Gap at charge neutrality of a Dirac cone in a rectangular superlattice with plane group pm

In the infinite plane, H = σ·p + U + mσz with p = −i∇ and

U = 0
m = 0.5 − 0.3 C₁ + 0.2 C₂ − 0.1 C₃
C₁ = cos x
C₂ = sin y
C₃ = cos x cos y

The coordinates are the phases of the reciprocal basis vectors b₁ and b₂, the second anticlockwise of the first, and energies are in units of ħ|b₁| times the cone's velocity. Reciprocal vectors G = (h, j) have integer entries, and |G|² = h² + 2j². Number the bands in order as …, −1, 1, …, continuing from the bare cones. Bound Δ = min E₁(k) − max E₋₁(k). Γ is the point k = 0.

Bounds, including those on ‖W‖ and |k| below, are rounded outwards (lower ones down, upper ones up). Percentages and bounds on Δ come from the printed numbers.

Subdivision bounds the two entries of W = U + mσz: −0.03 ≤ 0.5 − 0.3 C₁ + 0.2 C₂ − 0.1 C₃ ≤ 1.03 and −1.03 ≤ −0.5 + 0.3 C₁ − 0.2 C₂ + 0.1 C₃ ≤ 0.03. So ‖W‖ ≤ 1.03.

H has no lowest level, so a truncated matrix A gives no bound by itself. In the window |E| < 0.95, and for |k| ≤ 0.867, an omitted wave keeps a margin d = |G| − 0.867 − 1.03 − 0.95. If every d is positive, the omitted block of H − E has an inverse between ±1/d, even while W is being switched on. So by the Schur complement, with N states kept, bands −1 and 1 lie between levels N/2 and N/2 + 1 of A − R and the same levels of A + R, where R = Σ W|p⟩⟨p|W/d over the omitted states. A bound counts only if it falls inside the window. Where a coarse search puts the edges:

states | least d | E₋₁ at (0, 0), in A | certified | E₁ at (0, 0), in A | certified
22 | (√6 − 0.867) − 1.98 ≈ −0.40 | −0.4508 | no bound | 0.4508 | no bound
46 | (√11 − 0.867) − 1.98 ≈ 0.47 | −0.45089 | [−0.45090, −0.45088] | 0.45089 | [0.45088, 0.45090]

In A, E₋₁ is too high with 22 states, and E₁ is too low with 22 states. The lattice's symmetries, with the spin turned to match and time reversed for each reflection, leave 1/2 of the zone, a quadrilateral with corners X = (1/2, 0), X′ = (−1/2, 0), S = (1/2, 1/2) and S′ = (−1/2, 1/2).

k | bare cones | E₋₁ | E₁
(0, 0) | 0, 0 | [−0.451, −0.450] | [0.450, 0.451]
X | −0.50, 0.50 | [−0.555, −0.554] | [0.554, 0.555]
(0, 1/2) | −0.71, 0.71 | [−0.750, −0.749] | [0.749, 0.750]
S | −0.87, 0.87 | [−0.826, −0.824] | [0.824, 0.826]

A is affine in k. On a triangle, the top Ritz value of A + R in the centre's states up to band −1 is convex, and so greatest at a corner. Six triangles give E₋₁ ≤ −0.413, as the worst cell keeps the better bound that the same test gave on a larger cell, from which it was cut:

corners | top Ritz value there | bound kept from a larger cell
(0, 0), X′, (0, 1/4) | −0.413, −0.484, −0.492 | –
(0, 1/4), X′, S′ | −0.493, −0.454, −0.775 | –
(0, 1/4), S, S′ | −0.547, −0.702, −0.709 | –
(1/4, 1/8), (0, 0), (0, 1/4) | −0.502, −0.415, −0.535 | –
X, (0, 0), (1/4, 1/8) | −0.521, −0.396, −0.511 | −0.413 on X, (0, 0), (0, 1/4)
X, S, (0, 1/4) | −0.455, −0.775, −0.492 | –

For E₁, add to A − R a large multiple of the projector on the centre's states up to band −1. By its rank, the least eigenvalue is still at most the level that bounds E₁. That is concave, and so least at a corner. Six triangles give E₁ ≥ 0.413, as the worst cell keeps the better bound that the same test gave on a larger cell, from which it was cut:

corners | least eigenvalue there | bound kept from a larger cell
(0, 0), X′, (−1/4, 1/8) | 0.396, 0.521, 0.511 | 0.413 on (0, 0), X′, (0, 1/4)
(0, 0), (−1/4, 1/8), (0, 1/4) | 0.414, 0.502, 0.534 | –
(0, 1/4), X′, S′ | 0.491, 0.453, 0.774 | –
(0, 1/4), S, S′ | 0.547, 0.706, 0.700 | –
X, (0, 0), (0, 1/4) | 0.483, 0.413, 0.491 | –
X, S, (0, 1/4) | 0.453, 0.774, 0.491 | –

Conversely, E₋₁ ≥ −0.450898 at Γ and E₁ ≤ 0.450898 there too, so Δ ≤ 0.901796. The slack is the distance to that, as a share of its size. Now bisect the worst cell repeatedly, each half keeping its parent's bound if that is better.

triangles | max E₋₁ ≤ | min E₁ ≥ | Δ ≥ | slack | time
6 + 6 | −0.413 | 0.413 | 0.826 | 8.4% | 75 ms
24 + 24 | −0.4468 | 0.4468 | 0.8936 | 0.91% | 0.3 s
100 + 100 | −0.450881 | 0.450881 | 0.901762 | 0.0038% | 1.2 s

So 0.901762 ≤ Δ ≤ 0.901796. Discarding the cells whose bounds rule them out puts the maximum within 0.0096 of Γ and the minimum within 0.0096 of Γ, up to symmetry.